A sum of squares for two coupled anharmonic coordinates

(a) A particle in two dimensions has H = −∇² + V with V = x⁴/2 + x²y² + y⁴/2 − y² (ħ²/2m = 1). E₀ is its lowest energy. Enclose E₀ between a sum of squares and a Gaussian.
(b) As in (a), with V = x⁴/2 + x²y² + 4y⁴ − y².
(c) As in (a), with V = x⁴/2 + x²y² + 9y⁴ − y².

Bounds are rounded outwards (lower ones down, upper ones up). Gaps and percentages come from the rounded numbers as printed.

(a) For any real vector field W, H = ΣAᵢ†Aᵢ + U with Aᵢ = ∂ᵢ + Wᵢ and U = V + div W − |W|². So E₀ ≥ min U.

W = (x/2, y/2) has div W = 1 and |W|² = x²/4 + y²/4, so
  U = x⁴/2 + x²y² + y⁴/2 − x²/4 − 5y²/4 + 1
    = (1/2)(x² + y² − 5/4)² + x² + 7/32
and E₀ ≥ 7/32 > 0.218.

W = (7x/6, 2y/3) has div W = 11/6 and |W|² = 49x²/36 + 4y²/9, so
  U = x⁴/2 + x²y² + y⁴/2 − 49x²/36 − 13y²/9 + 11/6
    = (1/2)(x² + 5y²/6 − 49/36)² + (11/72)(y² − 67/66)² + x²y²/6 + 1781/2376
and E₀ ≥ 1781/2376 > 0.749.

Upper bound. Let ψ² be Gaussian with variances (α, β) and mean 0, so that its kinetic energy is 1/(4α) + 1/(4β). Here ⟨V⟩ = 3α²/2 + αβ + 3β²/2 − β. With α = 2/5 and β = 3/5, E₀ ≤ (5/8 + 5/12) + (6/25 + 6/25 + 27/50 − 3/5) = 877/600 < 1.462.

So 0.749 ≤ E₀ ≤ 1.462, a gap of 38% of the zero-point energy (1.88). Numerically (uncertified) E₀ ≈ 1.3809. On the same scale the lower bounds 0.218 and 0.749 miss it by 62% and 34%, and the upper by 4.3%.

(b) W = (x, y) has div W = 2 and |W|² = x² + y², so
  U = x⁴/2 + x²y² + 4y⁴ − x² − 2y² + 2
    = (1/2)(x² + y² − 1)² + (7/2)(y² − 1/7)² + 10/7
and E₀ ≥ 10/7 > 1.42.

W = (x, 3y/2) has div W = 5/2 and |W|² = x² + 9y²/4, so
  U = x⁴/2 + x²y² + 4y⁴ − x² − 13y²/4 + 5/2
    = (1/2)(x² + y² − 1)² + (7/2)(y² − 9/28)² + 367/224
and E₀ ≥ 367/224 > 1.63.

Upper bound. Here ⟨V⟩ = 3α²/2 + αβ + 12β² − β. With α = 2/5 and β = 1/5, E₀ ≤ (5/8 + 5/4) + (6/25 + 2/25 + 12/25 − 1/5) = 99/40 < 2.48.

So 1.63 ≤ E₀ ≤ 2.48, a gap of 35% of the zero-point energy (2.46). Numerically (uncertified) E₀ ≈ 2.393. On the same scale the lower bounds 1.42 and 1.63 miss it by 40% and 31%, and the upper by 3.5%.

(c) W = (x, y) has div W = 2 and |W|² = x² + y², so
  U = x⁴/2 + x²y² + 9y⁴ − x² − 2y² + 2
    = (1/2)(x² + y² − 1)² + (17/2)(y² − 1/17)² + 25/17
and E₀ ≥ 25/17 > 1.47.

W = (x, 2y) has div W = 3 and |W|² = x² + 4y², so
  U = x⁴/2 + x²y² + 9y⁴ − x² − 5y² + 3
    = (1/2)(x² + y² − 1)² + (17/2)(y² − 4/17)² + 69/34
and E₀ ≥ 69/34 > 2.02.

Upper bound. Here ⟨V⟩ = 3α²/2 + αβ + 27β² − β. With α = 1/3 and β = 1/6, E₀ ≤ (3/4 + 3/2) + (1/6 + 1/18 + 3/4 − 1/6) = 55/18 < 3.06.

So 2.02 ≤ E₀ ≤ 3.06, a gap of 35% of the zero-point energy (2.98). Numerically (uncertified) E₀ ≈ 2.948. On the same scale the lower bounds 1.47 and 2.02 miss it by 50% and 31%, and the upper by 3.8%.